Moment hierarchy for the spin-1 Heisenberg model on a modulated simple cubic lattice, J = (1, 0.4)

Spins 1 sit on an infinite simple cubic lattice with a periodic pattern of couplings. Its 3D cell has four sites (A1 to A4), and A3(1,0,0) is A3 shifted by (1,0,0) cells. Each cell's twelve bonds form two symmetry classes:
class 1, J₁ = 1: A1–A2, A1–A3(1,0,0), A1–A4, A2–A3(1,1,0), A2–A4(0,0,−1), A3–A4 (making a connected net)
class 2, J₂ = 0.4: A1–A2(1,0,1), A1–A3(1,1,1), A1–A4(1,1,0), A2–A3, A2–A4(0,1,0), A3–A4(−1,0,−1) (making a connected net)
H = Σ J Sᵢ·Sⱼ counts each bond once, with ħ = 1. Bound the ground-state energy per site, e.

Bounds and proved ranges are rounded outwards (lower ends down, upper ends up), and a tiny safety margin can shift even round values. Gaps and percentages come from the printed numbers.

Let c₁, c₂ be the means of ⟨S·S⟩ over each class. Then e = 1.5 c₁ + 0.6 c₂. Squares give a first bound. Their four-spin terms cancel by S×S = iS, and an unbonded pair is given its extreme S·S.
Let S be A1's spin, and L₁ the sum over A2, A3(1,0,0), A4 and L₂ the sum over A2(1,0,1), A3(1,1,1), A4(1,1,0). For U = −4.97 S − L₁ − 0.37 L₂ + iS×(L₁ + 0.37 L₂) and V = 4.97 + S·(L₁ + 0.37 L₂),
  0 ≤ U†·U + V² = 74.1027 + 26.82 S·L₁ + 10.6227 S·L₂ + 3L₁² + 2.22 L₁·L₂ + 0.4107 L₂².
On average S·L₁ = 3c₁, S·L₂ = 3c₂, L₁² ≤ 12, L₁·L₂ ≤ 9 and L₂² ≤ 12, so 80.46 c₁ + 31.8681 c₂ ≥ −135.0111.
Multiplying by 0.01864 gives e ≥ −2.51661 + R, with the remainder R = 0.00023 c₁ + 0.00598 c₂ (rounded away from zero). Since c₁ ≥ −2 and c₂ ≥ −2, R ≥ −0.01242. So e ≥ −2.5291.

Any state bounds e from above. These repeat a unit along the given cell vectors, perhaps with commuting or disjoint gates on top, so that interval arithmetic can evaluate them on the infinite lattice.
optimized unit | repeated by | e ≤
eight unentangled spins | (1,1,0) (1,0,1) (0,1,1) | −2.1 + 10⁻⁶
eight spins with 24 commuting gates exp(−iθSᶻSᶻ), one a bond, in local axes | (1,1,0) (1,0,1) (0,1,1) | −2.3197
one 10-site and one 6-site cluster | (2,2,0) (1,0,1) (0,1,1) | −2.2359
one 10-site and one 6-site cluster joined by four 3-site and two 2-site gates | (2,2,0) (1,0,1) (0,1,1) | −2.3091

The matrix ⟨P†Q⟩ over any list of operators is positive semidefinite in every state. A ground state averaged over symmetries keeps its energy, so entries can be equated under translations and 12 point operations, and many vanish or coincide by spin symmetries and time reversal. Optimizing over the remaining entries, or moments, is a semidefinite program, whose dual certificate is verified in interval arithmetic. The list is centred on A1, with 1 included, and reach is the sum of an operator's sites' distances from the centre, in bonds. For example, with A1, A2, A2(1,0,1) as sites 0 to 2, the matrix's real part, summed over components, includes
P \ Q | S₀ | S₁ | S₂ | iS₀×S₁ | iS₀×S₂
S₀ | 2 | c₁ | c₂ | −c₁ | −c₂
S₁ | c₁ | 2 | ⟨S₁·S₂⟩ | c₁ | 0
S₂ | c₂ | ⟨S₁·S₂⟩ | 2 | 0 | c₂
iS₀×S₁ | −c₁ | c₁ | 0 | 4 − c₁ − ⟨(S₀·S₁)²⟩ | 2⟨S₁·S₂⟩ − Re⟨(S₀·S₁)(S₀·S₂)⟩
iS₀×S₂ | −c₂ | 0 | c₂ | 2⟨S₁·S₂⟩ − Re⟨(S₀·S₁)(S₀·S₂)⟩ | 4 − c₂ − ⟨(S₀·S₂)²⟩

rung | operators added (how many) | moments | e ≥ | relative gap to −2.3197 | uncertified c₁, c₂ | seconds
1 | Sᵢ to reach 1 (7) | 5 | −4.2001 | 81% | −2.00, −2.00 | <0.1
2 | Sᵢ to reach 2 (25) | 26 | −4.2001 | 81% | −2.00, −2.00 | <0.1
3 | Sᵢ·Sⱼ on bonds to reach 3 (36) | 116 | −4.2001 | 81% | −2.00, −2.00 | <0.1
4 | Sᵢ×Sⱼ on bonds to reach 3 (36) | 276 | −2.4882 | 7.3% | −1.23, −1.06 | <0.1
5 | rank-2 SᵢSⱼ on bonds to reach 3 (36) | 276 | −2.4836 | 7.1% | −1.23, −1.06 | <0.1
6 | products of spins two steps apart to reach 2 (99) | 1079 | −2.4029 | 3.6% | −1.21, −0.99 | 0.8
7 | three-spin products to reach 2 (60) | 1174 | −2.4001 | 3.5% | −1.20, −0.99 | 1
8 | Sᵢ to reach 5 (231) | 4183 | −2.3814 | 2.7% | −1.19, −0.99 | 22
Rank 2 is the symmetric traceless part of the tensor product, and pairs two steps apart get all three products. Three-spin products live on connected triples, as Sᵢ(Sⱼ·Sₖ) and Sᵢ·(Sⱼ×Sₖ). The levels of a three-arm star require 3c₁ ≥ −4, but rungs 1, 2 and 3 have −6.00, −6.00 and −6.00. Rung 4 has −3.69.

Starting from rung 7's −2.4001, each group of operators is either dropped or extended by one shell, and the extensions' gains were used to choose rung 8:
operators | e ≥ if dropped | next reach (how many) | moments | e ≥ if extended
Sᵢ | −2.5027 | 3 (63) | 1449 | −2.3918
Sᵢ·Sⱼ on bonds | −2.4134 | 5 (114) | 1845 | −2.3997
Sᵢ×Sⱼ on bonds | −2.4553 | 5 (114) | 2516 | −2.3938
rank-2 SᵢSⱼ on bonds | −2.4001 | 5 (114) | 3187 | −2.4001
products of spins two steps apart | −2.4421 | not run | – | –
three-spin products | −2.4029 | 3 (180) | 2500 | −2.3946
Dropping Sᵢ costs most, 0.1026 or 128% of that rung's gap. Of the extensions that were run, that of Sᵢ gains most, 0.0083 or 10% of that rung's gap.

Rung 8 raises the −2.5291 worked out above to −2.3814, with a separate certificate that isn't printed. So −2.3814 ≤ e ≤ −2.3197, which is 0.2197 to 0.2814 below the unentangled state's −2.1. Quantum Monte Carlo on 864 sites at temperature 1/20 gives an uncertified −2.3535 ± 0.0005, 45% of the way from the lower bound to the upper. Minimizing and maximizing a mean under rung 7 and e ≤ −2.3197 bounds it too.
symmetry-averaged mean | rung 8, uncertified | best trial state | proved range
c₁ | −1.193 | −1.152 | −1.246 to −1.086
c₂ | −0.987 | −0.987 | −1.151 to −0.753
S·S on A1–A3 (2 steps) | 0.921 | not run | 0.772 to 0.994
S·S on A1–A2(1,0,0) (2 steps) | 0.884 | not run | 0.654 to 0.991
S·S on A1–A1(1,0,0) (3 steps) | −0.896 | not run | −1.123 to −0.586
S·S on A1–A1(1,1,1) (3 steps) | −0.887 | not run | −1.253 to −0.455
S·S on A1–A2(−1,0,0) (4 steps) | 0.880 | not run | not run

At other values of J₂, rung 7 and a state with commuting gates, its repeating unit and angles chosen afresh for each row, give these bounds, beside the rung's uncertified means:
J₂ | e ≥ | e ≤ | relative gap | c₁ | c₂ | S·S on A1–A3
−0.2 | −1.7176 | −1.5399 | 12% | −1.16 | −0.07 | 0.52
0 | −1.8682 | −1.7696 | 5.6% | −1.25 | −0.73 | 0.83
0.2 | −2.1154 | −2.0329 | 4.1% | −1.23 | −0.90 | 0.90
0.6 | −2.7072 | −2.6228 | 3.2% | −1.17 | −1.05 | 0.94
0.8 | −3.0290 | −2.9373 | 3.1% | −1.15 | −1.09 | 0.94
1.2 | −3.7005 | −3.5888 | 3.1% | −1.10 | −1.14 | 0.94